Carrying a lower bound's operators from one molecule to another: 9 electrons in 7 orbitals of CH₃S···CH₃···H with C1 3.01 Å from S and 1.17 Å from H10

The reacting complex CH₃S···CH₃···H, with C1 3.01 Å from S and 1.17 Å from H10, in a straight line. Its heavy atoms lie in the xy plane. Bond lengths in Å: C1–H3 1.08. We keep 9 electrons in 7 localized ROHF/cc-pVDZ orbitals of the doublet, and freeze the other 26. Filled in the mean field: 1 = s(S), 2 = σ(C1–H3), 3 = σ(C1–H10), 4 = pz(S). Half filled: 5 = p(S). Empty: 6 = σ*(C1–H10), 7 = σ*(C1–H3).

Let a_p and b_p remove an up and a down electron from orbital p, and E_pq = a_p†a_q + b_p†b_q. Then H = Σ h_pq E_pq + ½ Σ (pq|rs) (E_pq E_rs − δ_qr E_ps) is defined by these rounded integrals, with h_pq = h_qp and (pq|rs) = (qp|rs) = (rs|pq). Any others are set to zero. That can drop small repulsion integrals, apart from their mean field, which we add to h. With that and the rounding, this H is only a model of the active space. Energies are in millihartree.
h11 = −3217, h22 = −3042, h33 = −2747, h44 = −2709, h55 = −2747, h66 = −2061, h77 = −2145, h12 = −3, h13 = 9, h14 = −14, h15 = −106, h16 = −25, h23 = −113, h24 = −8, h25 = −2, h26 = −17, h27 = −148, h35 = 36, h36 = −274, h37 = −59, h56 = −40, h57 = 1, h67 = −26
(11|11) = 555, (11|22) = 180, (11|33) = 144, (11|44) = 466, (11|55) = 467, (11|66) = 151, (11|77) = 175, (22|22) = 694, (22|33) = 400, (22|44) = 176, (22|55) = 192, (22|66) = 416, (22|77) = 632, (33|33) = 650, (33|44) = 139, (33|55) = 151, (33|66) = 604, (33|77) = 405, (44|44) = 469, (44|55) = 417, (44|66) = 146, (44|77) = 172, (55|55) = 468, (55|66) = 159, (55|77) = 185, (66|66) = 612, (66|77) = 423, (77|77) = 629
(14|14) = 94, (15|15) = 95, (23|23) = 17, (26|26) = 21, (27|27) = 151, (36|36) = 152, (37|37) = 17, (45|45) = 26, (67|67) = 21
(11|16) = 11, (11|23) = −6, (11|25) = 9, (11|26) = −8, (11|35) = −19, (11|36) = 21, (11|56) = 21, (22|12) = −6, (22|14) = 7, (22|15) = 31, (22|23) = 19, (22|25) = −23, (22|26) = 9, (22|27) = −5, (22|35) = 8, (22|36) = 97, (22|37) = 25, (22|67) = 8, (33|13) = 5, (33|15) = 21, (33|16) = −5, (33|23) = 24, (33|25) = −10, (33|26) = 27, (33|27) = 84, (33|35) = 32, (33|36) = −7, (33|37) = 15, (33|56) = −20, (33|67) = 11, (44|16) = 8, (44|23) = −6, (44|25) = 8, (44|26) = −8, (44|35) = −16, (44|36) = 19, (44|56) = 18, (55|16) = 7, (55|23) = −7, (55|25) = 10, (55|26) = −9, (55|35) = −19, (55|36) = 22, (55|56) = 20, (55|67) = −5, (66|15) = 24, (66|16) = −5, (66|23) = 17, (66|25) = −11, (66|26) = 20, (66|27) = 96, (66|35) = 28, (66|37) = 10, (66|56) = −18, (77|12) = −6, (77|14) = 6, (77|15) = 29, (77|23) = 13, (77|25) = −20, (77|26) = 6, (77|27) = −9, (77|35) = 9, (77|36) = 103, (77|37) = 19
(13|15) = −5, (15|16) = 6, (15|36) = 6, (23|26) = 17, (23|27) = 6, (23|36) = 6, (23|37) = 15, (23|67) = 15, (26|37) = 14, (26|67) = 18, (27|36) = 41, (27|57) = −7, (35|36) = −8, (36|56) = 11, (37|67) = 17

E₀ is the lowest energy of this finite-basis H for 9 electrons with total spin 1/2. ⟨H⟩ is linear in the moments γ_pq = ⟨E_pq⟩ and Γ(pq|rs) = ⟨E_pq E_rs⟩ − δ_qr γ_ps, the spin-free one- and two-electron reduced density matrices (RDMs). As H is real, we can take the state to be real, with γ_pq = γ_qp and Γ(pq|rs) = Γ(rs|pq) = Γ(qp|sr). Minimizing ⟨H⟩ over all values of the moments that meet a chosen set of necessary conditions is a semidefinite program, and gives a lower bound (the variational 2-RDM method, or bootstrap).

Our operators are the excitations E_pq, the triplet excitations M_pq = √6 b_p†a_q, the singlet pairs S_pq = b_q a_p + b_p a_q, the triplet pairs T_pq = √6 a_q a_p, the hole pairs S† and T†, and c_p = √2 a_p and c†. The square roots only clear fractions. Averaging a state over all directions of its spin leaves γ and Γ unchanged, so we always do so, for trial states too. Then γ and Γ determine the averages of our operators' products. Normal ordering gives
⟨E_pq†E_rs⟩ = δ_pr γ_qs + Γ(qp|rs)
⟨S_pq†S_rs⟩ = Γ(pr|qs) + Γ(ps|qr)
⟨T_pq†T_rs⟩ = Γ(pr|qs) − Γ(ps|qr)
For holes, add 2δ_pq w_rs + 2δ_rs w_pq − δ_ps w_rq − δ_rq w_ps to each Γ(pq|rs), where w = δ − γ.

The N-representability conditions that we impose are:
- Sum rules, two for the number of electrons and one for the total spin: Σ γ_pp = 9, Σ_r Γ(pq|rr) = 8γ_pq and Σ Γ(pq|qp) = −24.
- Box bounds: 0 ≤ γ_pp ≤ 2, 0 ≤ Γ(pp|qq) ≤ 4, and any other γ is within ±1 and Γ within ±2.
- ⟨A†A⟩ ≥ 0 for each single operator A above.
- The square O†O has ⟨O†O⟩ ≥ 0 for every real combination O of the operators in a chosen basis, so that their moment matrix ⟨A†B⟩ is positive semidefinite. It has a block for each type of operator, and the constant 1 counts as type E. Complete blocks give the P (S, T), Q (S†, T†) and G (E, M) conditions.

This H is small enough to diagonalize, so we do that first. To make a trial state, we take the main kets of the exact lowest state, and optimize and round their amplitudes. This trial state, which we don't normalize, gives an upper bound. In its kets, pq creates the singlet pair a_p†b_q† + a_q†b_p†, pp creates a_p†b_p†, and a lone p creates a_p†.
ψ = 500|11 22 33 44 5⟩ − 51|11 22 44 66 5⟩ − 44|11 33 44 77 5⟩ + 6|11 23 44 67 5⟩ + 5|11 22 44 66 3⟩ − 5|11 33 44 66 5⟩ + 5|11 44 66 77 5⟩ − 4|11 22 44 55 6⟩ − 4|11 22 44 77 5⟩ − 4|11 27 36 44 5⟩ − 3|11 23 44 66 5⟩ − 2|11 23 44 77 5⟩
Its energy is U ≈ −15709.896, and its correlation energy, counted from its first ket, is 32. The orbitals hold 2.00, 1.98, 1.98, 2.00, 1.00, 0.02 and 0.02 electrons. By the gap we mean U minus the lower bound, and by a gain or loss a rise or fall of the lower bound. We also solve with complete blocks beforehand, and use that bound and E₀ to judge our progress and decide when to stop.

We start from the 136 operators that come nearest to annihilating ψ, and add 2 by a quick search that, after each solve, takes the candidate with the highest estimated gain per operator. That gives this basis:
Block E: all but the constant, E11, E22, E33, E44, E51, E52, E53, E54, E55, E61, E62, E64, E65, E71, E72, E73, E74 and E75
Block M: all but M51, M52, M53, M54, M55, M61, M62, M63, M64, M65, M71, M73, M74 and M75
Block S: S16, S17, S26, S27, S36, S37, S46, S47, S55, S56, S57, S66, S67, S77
Block S†: all but S56†, S57†, S66†, S67† and S77†
Block T: T16, T17, T26, T27, T36, T37, T46, T47, T56, T57, T67
Block T†: all but T56†, T57† and T67†
Block c: c6, c7
Block c†: c1†, c2†, c3†, c4†
The bound is then −15865.7.

At each step we look for single operators or small groups that would rule out the current minimizer, and shortlist them, mainly by cheap estimates that use ψ. We try each candidate by solving again, and keep the one that raises the bound most per operator. Those that we show or work through are picked afterwards: the winner, and a sample that favours large gains and violations. Choices are made before rounding, and ties or very near ties are broken arbitrarily. Gains, losses and computed bounds follow from the rounded gaps, so a very small gain or loss shows as zero. Moments, matrix entries, weights and other diagnostics are each rounded from unrounded values, so they can disagree in the last digits, or show as zero when small. Numbers are computed in floating point unless they are called proved. Proved bounds are rounded outwards, and the windows between them come from the printed numbers, as do percentages. By the minimizer we mean the optimal moments, taken near their analytic centre if they aren't unique.

The dual solution is a certificate: it writes ⟨H⟩ as the bound plus nonnegative terms, such as weighted squares. A term's slack is its value in ψ, so the slacks add up to the gap and show where the bound, or ψ, falls short. In a tight certificate, an operator's square can therefore have a large weight only if the operator nearly annihilates ψ. A certificate's split into squares isn't unique, so squares that we quote in different places can come from different splits.

Step 1. The gap is 155.8. We try 27 candidates, and show 10.
(a) The minimizer has Γ(26|26) = −2 (−0.02 in ψ; coefficient 21 in ⟨H⟩, counting every term with this moment), γ22 = 1.94, γ66 = 0.09, Γ(22|22) = 1.88 and Γ(66|66) = 0.01. For O = S22† + 0.6 S66†,
⟨O†O⟩ = [4 − 4γ22 + 2Γ(22|22)] + 0.36[4 − 4γ66 + 2Γ(66|66)] + 2.4Γ(26|26) = 0.00 + 1.32 − 4.80 = −3.48, against 1.4 in ψ.
Adding S66† would constrain Γ(26|26), whose box-bound term has slack 42. It gains 52.9.
(b) The minimizer has Γ(26|62) = −0.09. For O = E26 + 0.6 E62,
⟨O†O⟩ = [γ66 + Γ(26|62)] + 0.36[γ22 + Γ(26|62)] + 1.2Γ(26|26) = 0.00 + 0.67 − 2.40 = −1.73, against 0.68 in ψ.
Adding E62 would constrain Γ(26|26), whose box-bound term has slack 42. It gains 43.7.
(c) The minimizer has Γ(15|16) = −2 (0.00 in ψ; coefficient 12 in ⟨H⟩), γ11 = 2.00, γ55 = 1.04, Γ(11|11) = 2.00, Γ(55|66) = 0.13 and Γ(56|65) = −0.01. For O = S11† + 0.9 S56†,
⟨O†O⟩ = [4 − 4γ11 + 2Γ(11|11)] + 0.81[2 − γ55 − γ66 + Γ(55|66) + Γ(56|65)] + 3.6Γ(15|16) = 0.00 + 0.80 − 7.20 = −6.40, against 0.80 in ψ.
Adding S56† would constrain Γ(15|16), whose box-bound term has slack 24. It gains 30.1.
Gains from other candidates: E22 → 7.8; M51 → 29.5; M53 → 6.2; M55 → 7.8; M62 → 45.9; M73 → 38.8; S22 → 44.8.
We keep S66†, which puts a singlet pair into σ*(C1–H10). To see why S33† and S66† go together, note that S33†|11 22 44 66 5⟩ = S66†|11 22 33 44 5⟩. These kets have amplitudes −51 and 500 in ψ, so they cancel in S33† + 0.1 S66†. Its square averages to 0.00053 in ψ, against 0.042 for S33† alone. The new certificate has S66† in the square of S33† + 0.34 S22† + 0.23 S35† + 0.18 S66† + …, with weight 88, and its cross terms with S66† supply all of the coefficient 21 of Γ(26|26) in ⟨H⟩.

In tables, O combines the new operators, and perhaps some already in the basis, so that its square has a negative average at the minimizer.

Steps 2 to 8, showing only what we keep:
step | gap | add | O | ⟨O†O⟩ | in ψ | gain
2 | 102.9 | S77† | S33† + 0.6 S77† | −3.3 | 1.4 | 39.6
3 | 63.3 | S56† | S11† + 0.9 S56† | −6.4 | 0.80 | 31.0
4 | 32.3 | M63 | M27 + 0.9 M36 − 0.3 M63 − 0.2 M72 | −0.32 | 0.29 | 5.4
5 | 26.88 | E22, E33, E75 | E57 + 0.6 E75 + 0.3 E22 + 0.3 E33 | −2.1 | 1.8 | 11.49
6 | 15.39 | E72 | E27 + E36 + 0.2 E63 + 0.2 E72 | −0.12 | 0.025 | 10.66
7 | 4.73 | 1 | E77 + 0.9 E22 − 0.4 E56 − 1.8 | −0.0068 | 0.0028 | 1.11
8 | 3.62 | S22, S33 | S66 + S77 + 0.1 S22 + 0.1 S33 | −0.077 | 0.0016 | 0.88

With 11 operators added, the gap is 2.741. We stop here, and accept this gap against the 1.532 that complete blocks would leave. We try removing each operator in turn, and drop 50 that add little. We keep these, with a gap of 2.960:
Block E: all but E11, E14, E17, E24, E34, E41, E42, E43, E44, E45, E46, E47, E51, E52, E53, E54, E55, E61, E62, E64, E65, E71, E73 and E74
Block M: M13, M16, M22, M23, M25, M26, M27, M32, M33, M35, M36, M37, M43, M44, M46, M56, M57, M63, M66, M67, M72, M76, M77
Block S: S22, S27, S33, S36, S66, S77
Block S†: all but S37†, S47†, S57† and S67†
Block T: T26, T27, T36, T37, T47, T56, T57
Block T†: all but T14†, T16†, T17†, T23†, T25†, T56†, T57† and T67†

The sum-of-squares certificate for the conditions that we chose, rounded to rational numbers and verified in exact arithmetic, proves E₀ ≥ −15712.856. These are some of its main squares:
weight | operator | slack
415 | E27 + 0.2 E66 + 0.18 E33 − 0.27 + … | 0.17
316 | E36 + 0.26 E13 − 0.26 E33 − 0.26 E66 + … | 0.27
265 | E22 + 0.99 E77 + 0.56 E33 − 3.11 + … | 0.25
79 | M27 + 0.3 M36 − 0.1 M66 − 0.1 M72 + … | 0.11
The sum E33 + E66 counts the electrons in σ(C1–H10) and σ*(C1–H10) together, and that number fluctuates much less than its parts: its variance is 0.00091 in ψ, against 0.043 for E66 alone.
The sum E33 + E66 counts the electrons in σ(C1–H10) and σ*(C1–H10) together, and that number fluctuates much less than its parts: its variance is 0.00091 in ψ, against 0.043 for E33 alone.
The sum E22 + E77 counts the electrons in σ(C1–H3) and σ*(C1–H3) together, and that number fluctuates much less than its parts: its variance is 0.00075 in ψ, against 0.032 for E22 alone.

With the trial state, we have proved −15712.856 ≤ E₀ ≤ −15709.895, a window of 2.961, or 9.3% of ψ's correlation energy. Our earlier diagonalization gave E₀ ≈ −15710.094, so the lower bound is off by 2.762 and the upper by 0.199.

The next molecule: The radical C₄H₅O (SMILES CC=C=[C]O, with its heavy atoms numbered from the left), with its O–H10 bond stretched from 0.96 to 2.00 Å. Bond lengths in Å: C1–H8 1.09. We keep 9 electrons in 7 localized ROHF/6-31G orbitals of the doublet, and freeze the other 28. Filled in the mean field: 1 = p(O), 2 = σ(O–H10), 3 = σ(C1–H8), 4 = sp(O). Half filled: 5 = p(C2) − p(C4). Empty: 6 = σ*(C1–H8), 7 = σ*(O–H10). We choose molecules whose active orbitals, when localized, have the same pattern of σ and π bonds, if any. We number each one's orbitals to match the last as well as we can, by their integrals and mean-field density, and carry each operator over by those numbers. H now has these integrals:
h11 = −4001, h22 = −3407, h33 = −2172, h44 = −4516, h55 = −1817, h66 = −1299, h77 = −2726, h13 = −1, h15 = −263, h16 = −14, h23 = −1, h24 = −89, h26 = 5, h27 = −893, h34 = 1, h35 = 12, h36 = −62, h37 = −7, h47 = −60, h56 = 8, h67 = 4
(11|11) = 735, (11|22) = 519, (11|33) = 103, (11|44) = 714, (11|55) = 188, (11|66) = 103, (11|77) = 409, (22|22) = 510, (22|33) = 98, (22|44) = 549, (22|55) = 162, (22|66) = 98, (22|77) = 455, (33|33) = 668, (33|44) = 95, (33|55) = 252, (33|66) = 624, (33|77) = 99, (44|44) = 882, (44|55) = 169, (44|66) = 95, (44|77) = 434, (55|55) = 440, (55|66) = 250, (55|77) = 154, (66|66) = 630, (66|77) = 99, (77|77) = 487
(12|12) = 24, (14|14) = 113, (15|15) = 17, (17|17) = 14, (24|24) = 70, (27|27) = 174, (35|35) = 12, (36|36) = 155, (45|45) = 4, (47|47) = 45, (56|56) = 8
(11|15) = 79, (11|16) = 3, (11|24) = 3, (11|27) = 198, (11|35) = −6, (11|36) = 6, (11|37) = 2, (11|47) = 9, (11|56) = 6, (11|67) = −2, (22|15) = 49, (22|16) = 2, (22|24) = 25, (22|26) = −2, (22|27) = 96, (22|35) = −5, (22|36) = 6, (22|37) = 3, (22|47) = 22, (22|56) = 5, (33|13) = −5, (33|15) = −15, (33|16) = 2, (33|27) = 5, (33|35) = 49, (33|37) = −6, (33|56) = −28, (44|15) = 84, (44|16) = 3, (44|24) = −11, (44|26) = −2, (44|27) = 220, (44|35) = −5, (44|36) = 5, (44|37) = 2, (44|47) = 3, (44|56) = 5, (44|67) = −2, (55|13) = 2, (55|15) = −28, (55|16) = −3, (55|24) = −2, (55|27) = 24, (55|35) = −28, (55|36) = 24, (55|47) = −2, (55|56) = 24, (66|13) = −5, (66|15) = −15, (66|16) = 2, (66|27) = 5, (66|35) = 45, (66|36) = −8, (66|37) = −6, (66|56) = −29, (77|15) = 35, (77|24) = 21, (77|26) = −2, (77|27) = −10, (77|35) = −5, (77|36) = 6, (77|37) = 4, (77|47) = 21, (77|56) = 4
(12|14) = 8, (12|17) = 18, (12|25) = 4, (12|45) = 2, (12|57) = 3, (14|17) = 6, (14|25) = 2, (14|45) = 22, (15|24) = 2, (15|27) = 27, (15|35) = 2, (15|36) = −2, (15|47) = 3, (15|56) = −2, (16|36) = −2, (17|25) = 3, (17|57) = 2, (23|27) = 2, (24|27) = −3, (24|47) = 55, (35|36) = −15, (35|56) = −8, (36|56) = 22, (36|67) = −2

As before, we first diagonalize H, solve with complete blocks, and make a trial state:
ψ = 200|11 22 33 44 5⟩ − 69|11 33 44 77 5⟩ − 18|11 22 44 66 5⟩ − 18|11 27 33 44 5⟩ − 6|11 24 33 77 5⟩ + 6|11 44 66 77 5⟩ + 4|11 22 33 47 5⟩ − 4|11 22 33 77 5⟩ + 4|27 33 44 55 1⟩ + 3|11 22 44 66 3⟩ + 3|33 44 55 77 1⟩ + 2|11 22 35 44 6⟩ − 2|11 22 44 55 6⟩ + 2|11 27 44 66 5⟩ − 2|22 33 44 77 5⟩ − |11 44 66 77 3⟩
Its energy is U ≈ −17884.010, and its correlation energy, counted from its first ket, is 77. The orbitals hold 2.00, 1.77, 1.98, 2.00, 1.00, 0.02 and 0.23 electrons.

With the same 99 operators, the bound is −18929 and the gap is 1045. This is what removing some of them would lose, for the last H and for this one:
operator | loss before | loss now
1 | 3.56 | 102
M13 | 12.07 | 21
M32 | 0.032 | 0
M46 | 23.99 | 18
S22 | 0.62 | 0
S26† | 0.030 | 13
S66† | 1.34 | 20
T27 | 0.12 | 0
T56 | 0.08 | 2
T37† | 0.007 | 2

Steps 1 to 4, showing only what we keep:
step | gap | add | O | ⟨O†O⟩ | in ψ | gain
1 | 1045 | E55 | E55 − 0.8 E27 − 0.8 E37 | −5.5 | 1.3 | 732
2 | 313 | E47 | E15 + E47 | −3.8 | <0.01 | 212
3 | 100.5 | S47† | S11† + S47† | −8.0 | <0.01 | 37.3
4 | 63.2 | S57† | S12† + 0.8 S57† | −3.5 | 0.54 | 23.2

Step 5. The gap is 40.0. We try 30 candidates, and show 9.
Terms with most slack, taking at most one from each block: 6.0(2 − Γ(11|24)) has 12; 5.1(2 + Γ(15|47)) has 10; the square of E33 + E66 + 0.99 E55 − 3.34 + … with weight 130 has 8.
(a) The minimizer has Γ(11|24) = 2 (0.04 in ψ; coefficient 6 in ⟨H⟩) and Γ(12|41) = −1.97 (−0.02 in ψ; coefficient 16 in ⟨H⟩). For A = T12† and B = T14†,
⟨A†A⟩ = 6 − 3γ11 − 3γ22 + Γ(11|22) − Γ(12|21) = 0.00
⟨A†B⟩ = −3γ24 + Γ(11|24) − Γ(12|41) = 3.87, ⟨B†B⟩ = 6 − 3γ11 − 3γ44 + Γ(11|44) − Γ(14|41) = 0
So O = A − B has ⟨O†O⟩ = −7.7, against less than 0.01 in ψ.
Adding T14† would constrain Γ(11|24), whose box-bound term has slack 11.7. It gains 11.6.
(b) The minimizer has Γ(15|47) = −2 (0.00 in ψ; coefficient 6 in ⟨H⟩), γ11 = 1.91, γ77 = 0.32, Γ(15|51) = −0.79 and Γ(47|74) = −0.31. For O = E47 + 0.8 E51,
⟨O†O⟩ = [γ77 + Γ(47|74)] + 0.64[γ11 + Γ(15|51)] + 1.6Γ(15|47) = 0.01 + 0.72 − 3.20 = −2.47, against 0.64 in ψ.
Adding E51 would constrain Γ(15|47), whose box-bound term has slack 10.1. It gains 19.0.
Gains from other candidates: E74 → 12.1; M11 and M42 → 13.2; M15 → 1.2; M42 → 1.5; M55 → 0.7; T14 → 6.9; T25† → 10.6.
We keep E51, which moves an electron from p(O) to p(C2) − p(C4).

Step 6. The gap is 20.96. We try 31 candidates, and show 7.
Slack in each block or other part of the certificate, leaving out any that rounds to zero: box bounds 11.9, single operators 0.2, E 2.8, M 1.4, S 0.2, S† 3.6, T 0.3, T† 0.6.
Terms with most slack: 6.0(2 − Γ(11|24)) has 12.
(a) The minimizer has Γ(24|55) = −1.70 (0.02 in ψ; coefficient −4 in ⟨H⟩), γ22 = 1.77, γ55 = 0.95, Γ(24|42) = −1.76 and Γ(55|55) = 0. For O = E42 + 0.8 E55,
⟨O†O⟩ = [γ22 + Γ(24|42)] + 0.64[γ55 + Γ(55|55)] + 1.6Γ(24|55) = 0.01 + 0.61 − 2.72 = −2.10, against 0.68 in ψ.
Adding E42 gains 12.56.
(b) The minimizer has Γ(12|41) = −1.97 (−0.02 in ψ; coefficient 16 in ⟨H⟩), γ24 = 0.03, γ44 = 1.99, Γ(12|21) = −1.73 and Γ(14|41) = −1.96. For O = E12 + E14,
⟨O†O⟩ = [γ22 + Γ(12|21)] + [γ44 + Γ(14|41)] + 2[γ24 + Γ(12|41)] = 0.04 + 0.03 − 3.88 = −3.81, against less than 0.01 in ψ.
Adding E14 gains 11.50.
Gains from other candidates: E41 → 11.63; E43 → 0.49; E45 → 9.89; T14† → 11.65; T25† → 10.39.
We keep E42, which moves an electron from σ(O–H10) to sp(O). Since E42 puts an electron into the nearly full sp(O), it nearly annihilates ψ, and its square averages to only 0.0045 there. The new certificate has E42 in the square of E42 + 0.21 E22 + 0.19 E47 − 0.62 + …, with weight 87, and its cross terms with E42 supply 33 of the coefficient 110 of Γ(24|47) in ⟨H⟩.

Steps 7 to 10, showing only what we keep:
step | gap | add | O | ⟨O†O⟩ | in ψ | gain
7 | 8.40 | E65 | E56 + 0.4 E65 | −0.17 | 0.17 | 2.64
8 | 5.76 | M55 | M36 + 0.1 M55 − 0.1 M63 | −0.036 | 0.027 | 0.91
9 | 4.85 | T17† | T12† + T17† | −0.056 | 0.0011 | 0.71
10 | 4.14 | M42 | M42 − 0.8 M44 + 0.1 M27 | −0.0056 | 0.0021 | 0.31

With 10 operators added, the gap is 3.83. We stop here to keep the program small. We try removing each operator in turn, and drop 21 that add little. We keep these, with a gap of 4.12:
Block E: all but E11, E14, E17, E21, E23, E24, E25, E32, E34, E41, E43, E44, E45, E46, E52, E53, E54, E61, E62, E64, E71, E73, E74 and E75
Block M: M13, M16, M22, M27, M32, M33, M35, M36, M37, M42, M44, M46, M55, M56, M63, M66, M72, M76, M77
Block S: S22, S27, S33, S36, S66, S77
Block S†: all but S23†, S34†, S37† and S67†
Block T: T36, T56
Block T†: T12†, T15†, T17†, T24†, T26†, T27†, T35†, T36†, T45†, T46†, T47†

The sum-of-squares certificate for the conditions that we chose, rounded to rational numbers and verified in exact arithmetic, proves E₀ ≥ −17888.14. These are some of its main squares:
weight | operator | slack
409 | E66 + 0.99 E33 + 0.52 E55 − 2.64 + … | 0.27
311 | E36 + 0.19 E56 + 0.13 E55 − 0.13 + … | 0.33
139 | E27 − 0.57 E77 − 0.38 E22 + 1.14 + … | 0.87
24 | S77 − 0.58 S27 + 0.29 S22 − 0.03 S66 + … | 0.16
The sum E33 + E66 counts the electrons in σ(C1–H8) and σ*(C1–H8) together, and that number fluctuates much less than its parts: its variance is 0.00030 in ψ, against 0.033 for E66 alone.

With the trial state, we have proved −17888.14 ≤ E₀ ≤ −17884.01, a window of 4.13, or 5.4% of ψ's correlation energy. Our earlier diagonalization gave E₀ ≈ −17884.31, so the lower bound is off by 3.83 and the upper by 0.30.

Here is a summary, with the gap that each H has if we give it the final basis, or complete blocks:
molecule | gap at first | added | dropped | kept | gap then | with the final basis | with complete blocks
1 | 155.8 | 11 | 50 | 99 | 2.960 | 30.5 | 1.532
2 | 1045 | 10 | 21 | 88 | 4.12 | 4.12 | 1.616